Delsarte–Yudin bounds for 112 particles on the sphere S⁴ with the logarithmic repulsion −ln r

N = 112 classical particles lie on the unit sphere in ℝ⁵, and r is the chord between two. The energy E sums −ln r over all 6216 pairs, and E₀ is its minimum.

Bounds are rounded outwards (lower ones down, upper ones up). Gaps come from the printed bounds, and shares of the gap are rounded so that they add up.

With t = x·y = 1 − r²/2, a pair has f(t) = −½ ln(2 − 2t). The zonal polynomials of S⁴ are P₁ = t, P₂ = (5t² − 1)/4, P₃ = (7t³ − 3t)/4, P₄ = (21t⁴ − 14t² + 1)/8, P₅ = (33t⁵ − 30t³ + 5t)/8, P₆ = (429t⁶ − 495t⁴ + 135t² − 5)/64, P₇ = (715t⁷ − 1001t⁵ + 385t³ − 35t)/64, … By the addition theorem, each structure factor S_k = 1 + (1/56) Σ_pairs P_k(t) is a sum of squares. For h = Σ c_k P_k,
E = 6272 c₀ − 56 h(1) + Σ_pairs (f − h) + 56 Σ_(k≥1) c_k S_k,
so E₀ ≥ 6272 c₀ − 56 h(1) if h ≤ f and c₁, c₂, … ≥ 0.

Where should h touch f? The uniform moments are ⟨t^j⟩ = 0, 1/5, 0, 3/35, 0, 1/21, 0, 1/33, 0, … If S₁ to S_m vanished, a particle's 111 partners would have Σ t^j = 112⟨t^j⟩ − 1 = −1, 107/5, −1, 43/5, −1, 13/3, −1, 79/33, −1, … up to j = m. Rule m, the Gauss or Radau quadrature for these sums, puts w partners at each root t of a polynomial. As f's derivatives are nonnegative, its Hermite interpolant there is an h ≤ f. Each has c_k ≥ 0, and proves E₀ ≥ 56 Σ w f. The last column is the rule's own 1 + Σ w P_(m+1)(t), which no real configuration can make negative. All entries are calculated from the unrounded t and w.
m | polynomial | t (w) | f(t) | lower bound | S_(m+1)
1 | 111t + 1 | −0.009 (111) | −0.3511 | −2183 | −27
2 | (t + 1)(275t − 51) | −1 (18.21), 0.185 (92.79) | −0.6931, −0.2440 | −1975 | −29
3 | 265t² + 10t − 51 | −0.458 (54.25), 0.420 (56.75) | −0.5351, −0.07401 | −1861.0 | −12
4 | (t + 1)(357t² − 82t − 51) | −1 (5.31), −0.280 (62.75), 0.510 (42.94) | −0.6931, −0.4701, 0.009972 | −1834.1 | −12
5 | 322t³ + 35t² − 128t − 5 | −0.669 (24.29), −0.039 (57.53), 0.599 (29.18) | −0.6026, −0.3656, 0.1099 | −1817.85 | −5.5
6 | (t + 1)(123t³ − 21t² − 41t + 3) | −1 (1.98), −0.536 (33.28), 0.072 (51.97), 0.635 (23.77) | −0.6931, −0.5612, −0.3094, 0.1575 | −1813.51 | −4.7
7 | 93t⁴ + 30t³ − 52t² − 10t + 3 | −0.792 (10.52), −0.361 (36.9), 0.171 (43.56), 0.660 (20.02) | −0.6383, −0.5007, −0.2528, 0.1924 | −1811.615 | −0.63
8 | (t + 1)(99t⁴ + 24t³ − 54t² − 8t + 3) | −1 (0.4), −0.753 (12.2), −1/3 (36.45), 0.182 (42.26), 0.662 (19.69) | −0.6931, −0.6273, −0.4904, −0.2459, 0.1954 | −1811.506 | 4.1
At m = 9, 33t⁵ + 165t⁴ + 30t³ − 90t² − 15t + 5 has a root outside (−1, 1). Rule 8 has S₁₀ = 4.9, S₁₁ = −3.1, S₁₂ = −0.45, S₁₃ = 1.7, S₁₄ = 1.3.

For an explicit h of degree 7, round the nodes to −0.8, −0.8, −0.35, −0.35, 0.15, 0.15, 0.65, 0.65 (doubled where h is tangent). Calculated unrounded and shown to 7 decimals, f's divided differences are
order 0: −0.6404669, −0.6404669, −0.4966259, −0.4966259, −0.2653141, −0.2653141, 0.1783375, 0.1783375
order 1: 0.2777778, 0.3196467, 0.3703704, 0.4626235, 0.5882353, 0.8873032, 1.4285714
order 2: 0.0930422, 0.1127192, 0.1845063, 0.2512235, 0.5981358, 1.0825365
order 3: 0.0437267, 0.0755654, 0.1334345, 0.3469123, 0.9688013
order 4: 0.0335144, 0.0609148, 0.2134778, 0.6218891
order 5: 0.0288425, 0.1052158, 0.4084113
order 6: 0.0526713, 0.2091003
order 7: 0.1078821
h = −0.6404669 + 0.2777778(t + 0.8) + 0.0930422(t + 0.8)² + 0.0437267(t + 0.8)²(t + 0.35) + 0.0335144(t + 0.8)²(t + 0.35)² + 0.0288425(t + 0.8)²(t + 0.35)²(t − 0.15) + 0.0526713(t + 0.8)²(t + 0.35)²(t − 0.15)² + 0.1078821(t + 0.8)²(t + 0.35)²(t − 0.15)²(t − 0.65)
= −0.3466454 + 0.5005235t + 0.2521204t² + 0.1550536t³ + 0.0884541t⁴ + 0.1250151t⁵ + 0.1983121t⁶ + 0.1078821t⁷
= −0.2791961 + 0.6130863 P₁ + 0.3209853 P₂ + 0.1988102 P₃ + 0.1208669 P₄ + 0.0669212 P₅ + 0.029585 P₆ + 0.0096566 P₇.
Here f − h = (t + 0.8)²(t + 0.35)²(t − 0.15)²(t − 0.65)² f⁽⁸⁾(ξ)/40320 ≥ 0, h(1) = 1.08072 and E₀ ≥ −1811.64.

Rule 8 violates S₁₁ ≥ 0. Linear programs go further, with h ≤ f proved in interval arithmetic.
degree | k > 8 held at S_k ≈ 0 | nearest shells t (w) with w ≥ 0.01, uncertified | lower bound | next S_k ≤ −0.002 (k ≤ 26) | seconds
11 | 11 | −0.257 (29.74), 0.199 (39.79), 0.664 (19.33) | −1811.418 | S₁₂ = −1.6 | 0.07
12 | 11, 12 | −0.161 (22.28), 0.213 (36.99), 0.665 (19.13) | −1811.382 | S₁₃ = −1.2 | 0.08
13 | 11, 12, 13 | −0.024 (19.83), 0.243 (30.56), 0.667 (18.71) | −1811.301 | S₁₈ = −0.077 | 0.09
18 | 11, 12, 13, 18 | −0.028 (19.85), 0.242 (30.75), 0.667 (18.71) | −1811.301 | S₂₁ = −0.17 | 0.1
26 | 11, 12, 13, 21 | −0.024 (19.52), 0.243 (30.63), 0.667 (18.71) | −1811.300 | – | 0.2

The best of 779 numerical descents has, numerically, 112 inequivalent sites, with t from −0.934 to 0.755. Its verified energy gives −1811.300 ≤ E₀ ≤ −1810.724. Random positions average −1718.60, so the correlation energy (the amount that the upper bound saves) is 92.12. Relative to the correlation energy, the gap is 404% at degree 1, 178% at 2, 55% at 3, 25% at 4, 7.7% at 5, 3.0% at 6, 0.97% at 7, 0.85% at 8, 0.75% at 11, 0.71% at 12, 0.63% at 13, 0.63% at 18 and 0.63% at 26.

Of the remaining gap of 0.576, Σ (f − h) supplies 57.8% (all shares are uncertified, and from unrounded values). Here the trial's pairs are assigned to the relaxed optimum's nearest shell in t:
r | partners, relaxed | partners, trial | share of gap
0.816 | 18.7 | 19.46 | 46.9%
1.231 | 30.6 | 28.61 | 6.7%
1.431 | 19.5 | 20.13 | 0.3%
1.602 | 3.74 | 10.86 | under 0.1%
1.661 | 24.3 | 16.13 | 0.1%
1.807 | 8.22 | 10.05 | 0.3%
1.918 | 5.90 | 5.77 | 3.5%
The S_k supply 42.2%, with 9.8% from those that the next table leaves out. Forbidding P_k at degree 26 adds the last column to the relative gap. A 0 means zero within the solvers' tolerance.
k | c_k | relaxed S_k | trial S_k | share of gap | loss
1 | 0.614 | 0 | 0 | 0% | 1800%
2 | 0.322 | 0 | 1.4×10⁻⁵ | under 0.1% | 336%
6 | 0.0316 | 0 | 0.016 | 4.8% | 6.3%
7 | 0.0112 | 0 | 0.071 | 7.7% | 1.8%
8 | 0 | 0.50 | 1.3 | 0% | 0
9 | 0 | 4.1 | 3.3 | 0% | 0
10 | 0 | 2.3 | 1.3 | 0% | 0
11 | 0.00279 | 0 | 0.49 | 13.2% | 0.19%
12 | 0.00151 | 0 | 0.46 | 6.7% | 0.13%

No slack term can exceed the gap, so a ground state has every r ≥ 0.2 (by interval bounds on the last f − h; the trial's least is 0.700) and S₁ ≤ 0.576/(56c₁) ≤ 0.017, or |Σx| ≤ 1.4.